Density-matrix bounds for BeAlH as the Be–Al bond stretches, (4e, 7o)

The model geometry is Cs, with these bond lengths in Å: Be–Al 2.54; Al–H 1.66. Angle: H–Al–Be 92°. From there Be–Al is set to r = 2.2, 2.54, 3, 3.7, 4.3, 5.1 and 6.3 Å, the pieces moving rigidly. At each point H is the Coulomb Hamiltonian of 4 electrons in the 7 natural orbitals of a ¹A′ CASSCF/def2-SVP solution, with 7 inner orbitals (6 a′, 1 a″) kept full. This finite model is defined by its integrals in double precision, and its lower bounds say nothing about the continuum.

Orbitals at 2.54 Å (Cs labels; main atomic weights):
1 (a′): σ(Be–Al); Al 3s 52%, Be 2s 23%
2 (a′): mixed; Be 2s 58%, Al 3p 22%
3 (a′): σ(Be–Al); Al 3p 52%, Be 2p 35%
4 (a″): π(Be–Al); Be 2p 52%, Al 3p 44%
5 (a′): Be 2p
6 (a″): π*(Be–Al); Be 2p 47%, Al 3p 46%
7 (a′): σ*(Be–Al); Be 2p 54%, Al 3p 26%, non-valence 11%

E(r) is H's lowest singlet eigenvalue, in millihartree (mEh) from −256.918 hartree. The correlation energy will mean its depth below the restricted Hartree–Fock solution of H that is reached from Φ, the closed-shell determinant of these orbitals with most weight in that state. How do the lower bounds hold up along this path, and do MP2 or coupled cluster fall below them?

Energy bounds are rounded outwards (lower ones down, upper ones up), and MP2, CCSD and CCSD(T) energies towards E. The bounds' gaps, and the percentages that follow, come from the printed numbers, and are rounded up where marked ≤.

⟨H⟩ is linear in the one- and two-electron density matrices (the moments), so its minimum under conditions that every state obeys is a lower bound, here certified in interval arithmetic. The minimizing moments are called the optimum. With annihilators a, occupations n = a†a and their total N, ⟨B†B⟩ ≥ 0 for any linear combination B of monomials aa (D), a†a† (Q) or a†a (G). For aaa (T1) or a†aa (T2), the three-electron terms cancel in ⟨B†B + BB†⟩ ≥ 0. The moments are spin-invariant, and obey the sum rules ⟨X(N − 4)⟩ = ⟨XS_z⟩ = 0 for X = 1 or a†a.

Full CI gives the trial state Ψ (¹A′), which is numerically exact, so the gaps below are the lower bounds' own slack.
r | natural occupations | weight of Φ | correlation energy | E ≤
2.2 Å | 1.92 1.71 0.21 0.06 0.04 0.03 0.01 | 0.82 | 74.8 | −58.975
2.54 Å | 1.91 1.74 0.16 0.07 0.05 0.04 0.02 | 0.83 | 72.4 | −73.296
3 Å | 1.89 1.78 0.11 0.07 0.06 0.05 0.03 | 0.84 | 71.6 | −77.506
3.7 Å | 1.88 1.80 0.08 0.07 0.07 0.06 0.05 | 0.85 | 72.7 | −79.833
4.3 Å | 1.88 1.80 0.07 0.07 0.07 0.06 0.05 | 0.84 | 73.2 | −80.572
5.1 Å | 1.88 1.80 0.07 0.07 0.07 0.06 0.06 | 0.84 | 73.2 | −80.752
6.3 Å | 1.88 1.80 0.07 0.07 0.07 0.06 0.06 | 0.84 | 73.2 | −80.686

Lower bounds, with each gap as a share of the correlation energy:
r | DQ | DQG | DQG+T1 | DQG+T1+T2
2.2 Å | −142.1 (111%) | −65.54 (8.8%) | −64.36 (7.2%) | −59.187 (0.28%)
2.54 Å | −157.6 (116%) | −78.36 (7.0%) | −77.20 (5.4%) | −73.429 (0.18%)
3 Å | −161.4 (117%) | −80.43 (4.1%) | −79.87 (3.3%) | −77.573 (0.094%)
3.7 Å | −170.8 (125%) | −80.900 (1.5%) | −80.741 (1.2%) | −79.851 (0.025%)
4.3 Å | −186.4 (145%) | −80.962 (0.53%) | −80.892 (0.44%) | −80.578 (0.0082%)
5.1 Å | −208.4 (174%) | −80.897 (0.20%) | −80.862 (0.15%) | −80.754 (≤ 0.0028%)
6.3 Å | −235.8 (212%) | −80.738 (0.071%) | −80.721 (0.048%) | −80.687 (≤ 0.0014%)
mean seconds | 0.06 | 0.1 | 0.2 | 1.4

Next is the DQG optimum, uncertified. An eigenvalue is the least value of a condition's mean square over B with coefficients of norm 1 (– if above −10⁻⁵).
r | DQG gap | largest difference from Ψ's occupations | T1 eigenvalue | T2 eigenvalue | gap closed by T1
2.2 Å | 6.565 | 0.024 | −0.012 | −0.023 | 18%
2.54 Å | 5.064 | 0.022 | −0.016 | −0.021 | 23%
3 Å | 2.924 | 0.014 | −0.0092 | −0.015 | 19%
3.7 Å | 1.067 | 0.0028 | −0.0056 | −0.015 | 15%
4.3 Å | 0.390 | 0.0015 | −0.013 | −0.033 | 18%
5.1 Å | 0.145 | 0.0007 | −0.026 | −0.054 | 24%
6.3 Å | 0.052 | 0.0002 | −0.028 | −0.064 | 33%

At 2.2 Å, where the DQG gap is largest in mEh, Ψ has the leading weights |2200000⟩ 0.820, |2020000⟩ 0.095, |1101010⟩ 0.015 (digits are occupations of that point's natural orbitals, in order). The DQG optimum violates T2, for example on orbitals 2 [nonbonding] and 7 [σ*(Be–Al)]. For B = a†₇↓a₇↑a₂↑ (braces are anticommutators), {B†, B} = n₂↑n₇↑(1−n₇↓) + (1−n₂↑)(1−n₇↑)n₇↓ = n₇↓ + n₂↑n₇↑ − n₂↑n₇↓ − n₇↑n₇↓ has the rounded mean 0.000 in Ψ, but −0.002 in that optimum. Alone, this inequality gives E ≥ −65.29, closing 3.8% of the gap.

At 2.54 Å, Ψ has the leading weights |2200000⟩ 0.831, |2020000⟩ 0.066, |1101010⟩ 0.018. The DQG optimum violates T2, for example on orbitals 2 [mixed] and 7 [σ*(Be–Al)]. For B = a†₇↓a₇↑a₂↑, {B†, B} = n₂↑n₇↑(1−n₇↓) + (1−n₂↑)(1−n₇↑)n₇↓ = n₇↓ + n₂↑n₇↑ − n₂↑n₇↓ − n₇↑n₇↓ has the mean 0.0017 in Ψ, but −0.0012 in that optimum. Alone, this inequality gives E ≥ −78.31, closing 1.0% of the gap.

At 6.3 Å, Ψ has the leading weights |2200000⟩ 0.844, |2002000⟩ 0.032, |2000200⟩ 0.032. The DQG optimum violates T2, for example on orbitals 1 [on Al], 2 [Be 2s] and 4 [Be 2pπ]. Take B₁ = a†₄↓a₂↑a₁↑ and B₂ = a†₂↓a₄↑a₁↑.
rounded mean of | Ψ | DQG
{B₁†, B₁} = n₁↑n₂↑(1−n₄↓) + (1−n₁↑)(1−n₂↑)n₄↓ = n₄↓ + n₁↑n₂↑ − n₁↑n₄↓ − n₂↑n₄↓ | 0.846 | 0.919
{B₂†, B₂} = n₁↑(1−n₂↓)n₄↑ + (1−n₁↑)n₂↓(1−n₄↑) | 0.086 | 0.013
{B₁†, B₂} = −[n₁↑ + (1−n₁↑)]a†₂↑a†₂↓a₄↓a₄↑ = −a†₂↑a†₂↓a₄↓a₄↑ | 0.175 | 0.175
In the last column the cross term's size exceeds the Cauchy–Schwarz limit √(0.919×0.013) = 0.109. For B = B₁ − 4B₂, ⟨B†B + BB†⟩ = 0.919 + 16×0.013 − 8×0.175 = −0.273, against 0.822 in Ψ. Alone, this 2×2 block, the better of two tried, gives E ≥ −80.735, closing 5.8% of the gap.

MP2, CCSD (iterated from the CISD amplitudes) and CCSD(T) are floating-point values for the same H, on the restricted Hartree–Fock solution that Φ relaxes to.
r | HOMO–LUMO gap (hartree) | MP2 | CCSD | CCSD(T)
2.2 Å | 0.27 | −24.1 | −57.90 | −58.40
2.54 Å | 0.29 | −38.2 | −72.42 | −72.83
3 Å | 0.32 | −41.7 | −76.99 | −77.26
3.7 Å | 0.36 | −42.7 | −79.640 | −79.738
4.3 Å | 0.39 | −43.0 | −80.499 | −80.535
5.1 Å | 0.41 | −43.0 | −80.735 | −80.742
6.3 Å | 0.41 | −42.8 | −80.683 | −80.684
All the values shown lie above the upper bounds, and so above E.

One point's lower bound and another's upper bound enclose E(6.3 Å) − E(5.1 Å), which the trial energies put at 0.066.
conditions | at least | at most | width over that
DQG | −80.738 − (−80.752) = 0.014 | −80.686 − (−80.897) = 0.211 | 298%
DQG+T1 | −80.721 − (−80.752) = 0.031 | −80.686 − (−80.862) = 0.176 | 220%
DQG+T1+T2 | −80.687 − (−80.752) = 0.065 | −80.686 − (−80.754) = 0.068 | 4.5%
DQG+T1+T2 proves that 5.1 Å is the lowest of these points in this orbital space, whereas DQG+T1 cannot rule out 4.3 Å. That order need not hold for the real molecule.